Ground-state bootstrap of a loop of three Josephson junctions

Superconducting islands 1 and 2 and the ground, 0, are joined by the junctions 1–0, 1–2 (flux phase π) and 2–0. A junction of the default area, 1, has capacitance C and Josephson energy 4, in units of e²/2C. A further capacitance 0.5C joins each of 1–0 and 2–0. H = 4nᵀc⁻¹n + V, where c is the capacitance matrix in units of C, nⱼ = −i ∂/∂φⱼ counts Cooper pairs, with no cut-off, and
  V = −4 cos φ₁ − 4 cos φ₂ + 4 cos(φ₁ − φ₂).
Bound the ground energy E₀ on both sides.

Bounds, including derived ones, are rounded outwards (lower ones down, upper ones up). Gaps and growth factors come from the printed numbers.

Here c = [2.5, −1; −1, 2.5], so the charging energy is (40n₁² + 32n₁n₂ + 40n₂²)/21. The ground state is invariant under (φ₁, φ₂) → (−φ₁, −φ₂) and (φ₁, φ₂) → (φ₂, φ₁). For an angle θ, write i[H, θ] = 2κm with [θ, m] = i, and V′ = i[m, V]. The stationarity of m sin tθ is the recursion 2κt⟨m cos tθ m⟩ = ⟨V′ sin tθ⟩ − ½κt³⟨cos tθ⟩. For instance, at t = 1:
  θ = φ₁: κ = 40/21, m = n₁ + 0.4n₂, V′ = 4 sin φ₁ + 1.6 sin φ₂ − 2.4 sin(φ₁ − φ₂)
    ⟨m cos θ m⟩ = 0.525 − 0.25⟨cos φ₁⟩ − 0.315⟨cos φ₂⟩ − 0.525⟨cos 2φ₁⟩ − 0.21⟨cos(φ₁ + φ₂)⟩ + 0.21⟨cos(φ₁ − φ₂)⟩ + 0.315⟨cos(2φ₁ − φ₂)⟩
  θ = φ₁ − φ₂: κ = 16/7, m = 0.5n₁ − 0.5n₂, V′ = 2 sin φ₁ − 2 sin φ₂ − 4 sin(φ₁ − φ₂)
    ⟨m cos θ m⟩ = (−14 + 7⟨cos φ₁⟩ + 7⟨cos φ₂⟩ − 8⟨cos(φ₁ − φ₂)⟩ − 7⟨cos(2φ₁ − φ₂)⟩ − 7⟨cos(φ₁ − 2φ₂)⟩ + 14⟨cos(2φ₁ − 2φ₂)⟩)/32

For a real periodic F, H is the local energy ε = (H exp F)/exp F plus a positive form in the operators ∂ⱼ − ∂ⱼF. Take
  F = 0.8 cos φ₁ + 0.8 cos φ₂ − 0.8 cos(φ₁ − φ₂)
  ∂₁F = −0.8 sin φ₁ + 0.8 sin(φ₁ − φ₂)
  ∂₂F = −0.8 sin φ₂ − 0.8 sin(φ₁ − φ₂)
  ε = (−1024 − 916 cos φ₁ − 916 cos φ₂ + 320 cos 2φ₁ + 256 cos(φ₁ + φ₂) + 884 cos(φ₁ − φ₂) + 320 cos 2φ₂ − 384 cos(2φ₁ − φ₂) − 384 cos(φ₁ − 2φ₂) + 384 cos(2φ₁ − 2φ₂))/525
A sum of squares proves ε ≥ −3.76, so E₀ ≥ −3.76.

At level L, an operator O combines products of up to L of V's exponentials, and of up to L − 1 with one nⱼ. Every state has ⟨O†O⟩ ≥ 0, and the ground state is stationary and has ⟨O†[H, O]⟩ ≥ 0 too. The least and greatest ⟨H⟩ that they allow bound E₀, by exactly checked semidefinite duals. The gap is from the lower bound to the best trial energy, relative to the zero-point energy, E₀ − min V ≈ 2.77.

L | operators | lower, from ⟨O†O⟩ alone | lower | upper | gap | seconds
1 | 9 | −3.94 | −3.63 | none | 0.14 | 0.1
2 | 33 | −3.280 | −3.2373 | −2.37 | 0.0016 | 0.2
3 | 75 | −3.2359 | −3.232975 | −2.68 | 7.6×10⁻⁶ | 1

Trial states give E₀ ≤ −2.66 (a product state) and E₀ ≤ −3.232954 (all |nⱼ| ≤ 15). The bootstrap's upper bound can't pass about −2.96, the ground energy with n shifted by (0.5, 0.5), whose commutators are the same. With constraints left out at level 2:

restriction | lower | distance from the best trial energy grows by
no exponential multiplies an nⱼ | −3.287 | ×12
only multiples of one term's angle | −3.246 | ×3.0
⟨O†[H, O]⟩ ≥ 0 only at level 1, stationarity kept | −3.276 | ×9.9
no product of two exponentials | −3.304 | ×16
no new operator uses φ₁ − φ₂ | −3.285 | ×12

The constraints bound other means too. The last two columns are uncertified.

mean of | certified at level 2, with ⟨H⟩ ≤ the trial energy | an optimum of ⟨O†O⟩ ≥ 0 at level 1 | product state
cos φ₁ | [0.366, 0.399] | 0.42 | 0.50
cos(φ₁ − φ₂) | [−0.312, −0.250] | −0.36 | 0.021
n₁² | [0.281, 0.310] | 0.27 | 0.33
n₁n₂ | [−0.133, −0.094] | −0.12 | 0 within 10⁻⁴

O = −sin φ₁ + sin φ₂ − 0.8 sin(φ₁ − φ₂) has zero mean, ⟨O[H, O]⟩ ≤ 2.857 and ⟨O²⟩ ≥ 2.899, so E₁ − E₀ ≤ 0.986 (diagonalization gives 0.848). With a flux phase of 0 on junction 1–2 instead, level 2 and a trial state put E₀ in [−7.3454, −7.3397], lower by at least 4.10. With a flux phase of π/2 on junction 1–2 instead, level 2 and a trial state put E₀ in [−6.0928, −6.0875], lower by at least 2.85. The harmonic approximation min V + ½Σω, with min V ≈ −6 and ω ≈ 3.27, 3.70, gives −2.515, which is provably too high.